Order of two Bloch levels at A in a tetragonal lattice with space group P4/nbm

A particle in the infinite continuum has H = −∇² + V, with

V = 0.4 C₁ + 0.2 C₂
C₁ = cos z
C₂ = sin 2x cos y sin 2z − cos x sin 2y sin 2z

The coordinates are the phases bᵢ·r of the cell's reciprocal basis, so ∇² = ∂x² + ∂y² + 0.25∂z², with energies in units of ħ²b₁²/2m. Reciprocal vectors G = (h, j, l) have integer entries, and |G|² = h² + j² + 0.25l².

At Bloch vector k = (1/2, 1/2, 1/2), sector A is even under (x, y, z) → (x + π, y + π, −z), and odd under (−y, −x, z) and (y + π, x + π, z). Sector B is odd under (−x, −y, −z), (y + π, x + π, z) and (x + π, y + π, −z). Bound their lowest levels, E_A and E_B, and Δ = E_B − E_A.

Bounds are rounded outwards (lower ones down, upper ones up), and each term in a sum's upper bound is rounded up. Percentages, and bounds on Δ for this V, come from the printed numbers.

Term by term V ≥ −(0.4×1 + 0.2×2) = −0.8, and subdividing the cell proves V ≥ v = −0.618.

Sector A has symmetrized waves of kinetic energy 0.5625, 1.0625, 2.0625, …, of which eight are needed.

function | kinetic energy t | mean square
f₁ = sin(x/2 + y/2) sin(z/2) | 0.5625 | 1/4
f₂ = sin(x/2 + y/2) sin(3z/2) | 1.0625 | 1/4
f₃ = cos(3x/2 + y/2) cos(3z/2) − cos(x/2 + 3y/2) cos(3z/2) | 3.0625 | 1/2
f₄ = cos(3x/2 + y/2) cos(5z/2) − cos(x/2 + 3y/2) cos(5z/2) | 4.0625 | 1/2
f₅ = cos(5x/2 − y/2) cos(3z/2) − cos(x/2 − 5y/2) cos(3z/2) | 7.0625 | 1/2
f₆ = cos(5x/2 − y/2) cos(5z/2) − cos(x/2 − 5y/2) cos(5z/2) | 8.0625 | 1/2
f₇ = cos(5x/2 + 3y/2) cos(3z/2) − cos(3x/2 + 5y/2) cos(3z/2) | 9.0625 | 1/2
f₈ = cos(5x/2 + 3y/2) cos(5z/2) − cos(3x/2 + 5y/2) cos(5z/2) | 10.0625 | 1/2

C₁f₁ = −(1/2) f₁ + (1/2) f₂
C₂f₁ = (1/8) f₃ − (1/8) f₄ − (1/8) f₅ + (1/8) f₆ − (1/8) f₇ + (1/8) f₈
Vf₁ = −0.2 f₁ + 0.2 f₂ + 0.025 f₃ − 0.025 f₄ − 0.025 f₅ + 0.025 f₆ − 0.025 f₇ + 0.025 f₈

So f₁ has energy θ = 0.5625 − 0.2 = 0.3625, and squared couplings (after normalization) w₂ = 0.2² = 0.04, w₃ = 0.025²×2 = 0.00125, w₄ = 0.025²×2 = 0.00125, w₅ = 0.025²×2 = 0.00125, w₆ = 0.025²×2 = 0.00125, w₇ = 0.025²×2 = 0.00125 and w₈ = 0.025²×2 = 0.00125. W = V − v is nonnegative with mean 0.418 in f₁, so Cauchy–Schwarz gives W ≥ |Wf₁⟩⟨Wf₁|/⟨f₁, Wf₁⟩ (Aronszajn). This rank-one term lifts the lowest level of −∇² + v from −0.0555 to at least E, for any E between that and the next level, 0.4445, at which Σ w/(t + v − E) ≤ 0.418²/(E + 0.0555) − 0.418. At E = 0.23 the left side is 0.04/0.2145 + 0.00125/2.2145 + 0.00125/3.2145 + 0.00125/6.2145 + 0.00125/7.2145 + 0.00125/8.2145 + 0.00125/9.2145 ≤ 0.187 + 0.001 + 0.001 + 0.001 + 0.001 + 0.001 + 0.001 = 0.193 and the right is at least 0.193, so E_A ≥ 0.23. V averages 0 in f₂, so f₁ + u f₂ has energy (0.3625 + 0.4 u + 1.0625 u²)/(1 + u²), and u = −0.27 gives E_A ≤ 0.31.

Sector B starts at t = 0.5625, 1.0625, 2.0625, …, of which eight are needed.

function | t | mean square
g₁ = sin(x/2 + y/2) cos(z/2) | 0.5625 | 1/4
g₂ = sin(x/2 + y/2) cos(3z/2) | 1.0625 | 1/4
g₃ = cos(3x/2 + y/2) sin(3z/2) − cos(x/2 + 3y/2) sin(3z/2) | 3.0625 | 1/2
g₄ = cos(3x/2 + y/2) sin(5z/2) − cos(x/2 + 3y/2) sin(5z/2) | 4.0625 | 1/2
g₅ = cos(5x/2 − y/2) sin(3z/2) − cos(x/2 − 5y/2) sin(3z/2) | 7.0625 | 1/2
g₆ = cos(5x/2 − y/2) sin(5z/2) − cos(x/2 − 5y/2) sin(5z/2) | 8.0625 | 1/2
g₇ = cos(5x/2 + 3y/2) sin(3z/2) − cos(3x/2 + 5y/2) sin(3z/2) | 9.0625 | 1/2
g₈ = cos(5x/2 + 3y/2) sin(5z/2) − cos(3x/2 + 5y/2) sin(5z/2) | 10.0625 | 1/2

C₁g₁ = (1/2) g₁ + (1/2) g₂
C₂g₁ = (1/8) g₃ + (1/8) g₄ − (1/8) g₅ − (1/8) g₆ − (1/8) g₇ − (1/8) g₈
Vg₁ = 0.2 g₁ + 0.2 g₂ + 0.025 g₃ + 0.025 g₄ − 0.025 g₅ − 0.025 g₆ − 0.025 g₇ − 0.025 g₈

Here θ = 0.5625 + 0.2 = 0.7625, and w₂ = 0.2² = 0.04, w₃ = 0.025²×2 = 0.00125, w₄ = 0.025²×2 = 0.00125, w₅ = 0.025²×2 = 0.00125, w₆ = 0.025²×2 = 0.00125, w₇ = 0.025²×2 = 0.00125 and w₈ = 0.025²×2 = 0.00125. Now W has mean 0.818, and E = 0.38 lies between −0.0555 and 0.4445. The sum is 0.04/0.0645 + 0.00125/2.0645 + 0.00125/3.0645 + 0.00125/6.0645 + 0.00125/7.0645 + 0.00125/8.0645 + 0.00125/9.0645 ≤ 0.621 + 0.001 + 0.001 + 0.001 + 0.001 + 0.001 + 0.001 = 0.627, against 0.818²/0.4355 − 0.818 ≥ 0.718, so E_B ≥ 0.38. V averages 0 in g₂, so g₁ + u g₂ has energy (0.7625 + 0.4 u + 1.0625 u²)/(1 + u²), and u = −0.5 gives E_B ≤ 0.67.

So far 0.07 ≤ Δ ≤ 0.44, which already puts A lower. Now let P project on a sector's n functions of least kinetic energy, listed above or not. Ritz's upper bound ignores the rest. Schur's lower bound keeps the couplings to them, but lowers V to −0.618 among them. Aronszajn's lowers W = V + 0.618 ≥ 0 to WP(PWP)⁻¹PW, and also bounds the second level, which Temple's inequality needs.

sector | n | Ritz (upper) | Schur | Aronszajn | Temple | (upper − best lower)/splitting | time
A | 1 | 0.37 | 0.19 | 0.23 | 0.20 | 40% | 4 ms
A | 3 | 0.3079 | 0.3061 | 0.3062 | 0.2981 | 0.49% | 4 ms
A | 7 | 0.3074 | 0.3062 | 0.3062 | 0.2990 | 0.34% | 4 ms
A | 16 | 0.30699 | 0.30632 | 0.30632 | 0.30053 | 0.19% | 5 ms
A | 37 | 0.3063600 | 0.3063499 | 0.3063500 | 0.3062202 | 0.0029% | 10 ms
A | 84 | 0.30635050 | 0.30635045 | 0.30635045 | 0.30634940 | 1.4×10⁻⁵% | 22 ms
B | 1 | 0.77 | 0.34 | 0.38 | 0.30 | 112% | 4 ms
B | 3 | 0.6566 | 0.6545 | 0.6545 | 0.6396 | 0.60% | 4 ms
B | 7 | 0.6559 | 0.6547 | 0.6547 | 0.6421 | 0.34% | 4 ms
B | 16 | 0.65550 | 0.65476 | 0.65476 | 0.64444 | 0.21% | 6 ms
B | 37 | 0.654847 | 0.654815 | 0.654816 | 0.654179 | 0.0089% | 9 ms
B | 84 | 0.65481742 | 0.65481737 | 0.65481737 | 0.65481551 | 1.4×10⁻⁵% | 21 ms

Hence 0.34846687 ≤ Δ ≤ 0.34846697, and A is lower. Among all the levels at this k (uncertified), E_B is shared by bands 7 and 8.

First-order perturbation theory gives Δ = 0.4. Second order gives 0.3625 − 0.04/0.5 − 0.00125/2.5 − 0.00125/3.5 − 0.00125/6.5 − 0.00125/7.5 − 0.00125/8.5 − 0.00125/9.5 ≈ 0.281 for A, which is provably too low, by about 7.3% of |Δ|. For B it gives 0.7625 − 0.04/0.5 − 0.00125/2.5 − 0.00125/3.5 − 0.00125/6.5 − 0.00125/7.5 − 0.00125/8.5 − 0.00125/9.5 ≈ 0.681, which is provably too high, by about 7.5% of |Δ|.

By Hellmann–Feynman, ⟨C⟩ is a level's slope in that term's amplitude. The means in the converged states are uncertified, and the last column is proved.

term | mean in f₁ | in state A | in g₁ | in state B | Δ without the term
C₁ | −1/2 | −0.73 | 1/2 | −0.06 | [−0.000001, 0.000001]
C₂ | 0 | −0.01 | 0 | −0.02 | [0.348, 0.349]